The spin of six strongly repelling electrons on a seven-site cluster with 12 bonds

The seven sites have one orbital each, and the 12 bonds are 1–2–…–7, 1–7, 2–5, 2–6, 3–7, 4–6 and 5–7. The Hamiltonian is H = −t Σ hᵢⱼ + U Σ nᵢ↑nᵢ↓, where hᵢⱼ = Σσ (c†ᵢσ cⱼσ + h.c.) hops along a bond. Here t = 1, so energies are in units of t.

This finite Hubbard model holds six electrons, and E(S) is its lowest energy with total spin S. Which spin does the ground state have at large U, and from which U on can that be proved?

Each U that suffices for the proof is rounded up, as are bounds marked ≤. Ratios come from the printed numbers.

The one-electron levels are −3.569587, −0.836386, −0.308904, 0, 0.725420, 1 and 2.989457. The fully polarized state fills the lowest six, for an energy of −2.9895 at any U. There is one hole, and the product of the matrix elements −t is negative around the loop through sites 2, 5 and 6, so Nagaoka's sign condition fails. Let T be the hopping, P project on states with no doubly occupied site, and Q = 1 − P. At U = ∞ only PTP is left.

S | multiplets in P | in Q | lowest of T | lowest of PTP
0 | 35 | 455 | −9.4298 | −2.8464
1 | 63 | 525 | −9.1209 | −3.1005
2 | 35 | 105 | −7.5590 | −3.2029
3 | 7 | 0 | −2.9895 | −2.9895

The quintet wins at U = ∞, and since that state feels no repulsion, its energy E* ≈ −3.2029 is an upper bound at every U. For another spin, let γ be the height of PTP above E*, and κ the depth of T below E*, so that Q(H − E*)Q ≥ U − κ. With B = QTP, the Schur complement shows that this spin lies above E* once U > κ + ‖B(PTP − E*)⁻¹B†‖, and more crudely once U > κ + ‖B‖²/γ. For S = 1 the crude value is about 5.9180 + 23.43/0.1024. Keeping all of QHQ gives the exact U at which the spin passes E*. Each value is rounded up and verified (0.3 s in all), and covers every larger U. S = 3 has no states in Q, and stays above E*.

S | κ | γ | ‖B‖² | U that suffices: crude | with the resolvent | with all of QHQ
0 | 6.2269 | 0.3565 | 26.91 | 81.8 | 55.8 | 48.4
1 | 5.9180 | 0.1024 | 23.43 | 235 | 166 | 159

So the ground state is a quintet for every U ≥ 159. The crude test asks for 1.48 times that, and the resolvent for 1.04 times. The quintet's own energy is lower at finite U, and an upper bound found at one U holds for all smaller U. Using it in place of E* extends the proof a step at a time.

from U | E(2) ≤ | first other spin to reach it | proved down to U
159 | −3.2847 | 1 | 88.4
88.4 | −3.3498 | 1 | 65.4
65.4 | −3.4011 | 1 | 54.3
54.3 | −3.4414 | 1 | 47.9
47.9 | −3.4729 | 1 | 43.8
43.8 | −3.4980 | 1 | 41.1
41.1 | −3.5171 | 1 | 39.2
39.2 | −3.5322 | 1 | 37.8

Together these prove S = 2 for all U ≥ 37.8, where we stop. Uncertified values of E(S) − E*, for the spins that depend on U, are:

U | S = 0 | S = 1 | S = 2
5 | −2.610 | −2.569 | −2.078
10 | −1.427 | −1.446 | −1.210
20 | −0.556 | −0.706 | −0.636
50 | 0.012 | −0.224 | −0.259
100 | 0.187 | −0.060 | −0.130
200 | 0.272 | 0.021 | −0.065
500 | 0.323 | 0.070 | −0.026

Other electron numbers N < 7 go the same way.

N | E* | other S | κ | γ | ‖B‖² | U with the resolvent | with all of QHQ
2 | −5.9015 (S = 0) | 1 | −1.4955 | 1.4955 | 0.00 | 0 | 0
3 | −6.1405 (S = 1/2) | 3/2 | −1.4256 | 1.4256 | 0.00 | 0 | 0
4 | −5.5875 (S = 1) | 0 | 3.2244 | 0.1139 | 21.45 | 130 | 123
4 | the same | 2 | −0.8726 | 0.8726 | 0.00 | 0 | 0
5 | −4.7277 (S = 3/2) | 1/2 | 4.3932 | 0.0446 | 23.36 | 323 | 317
5 | the same | 5/2 | −0.7382 | 0.7382 | 0.00 | 0 | 0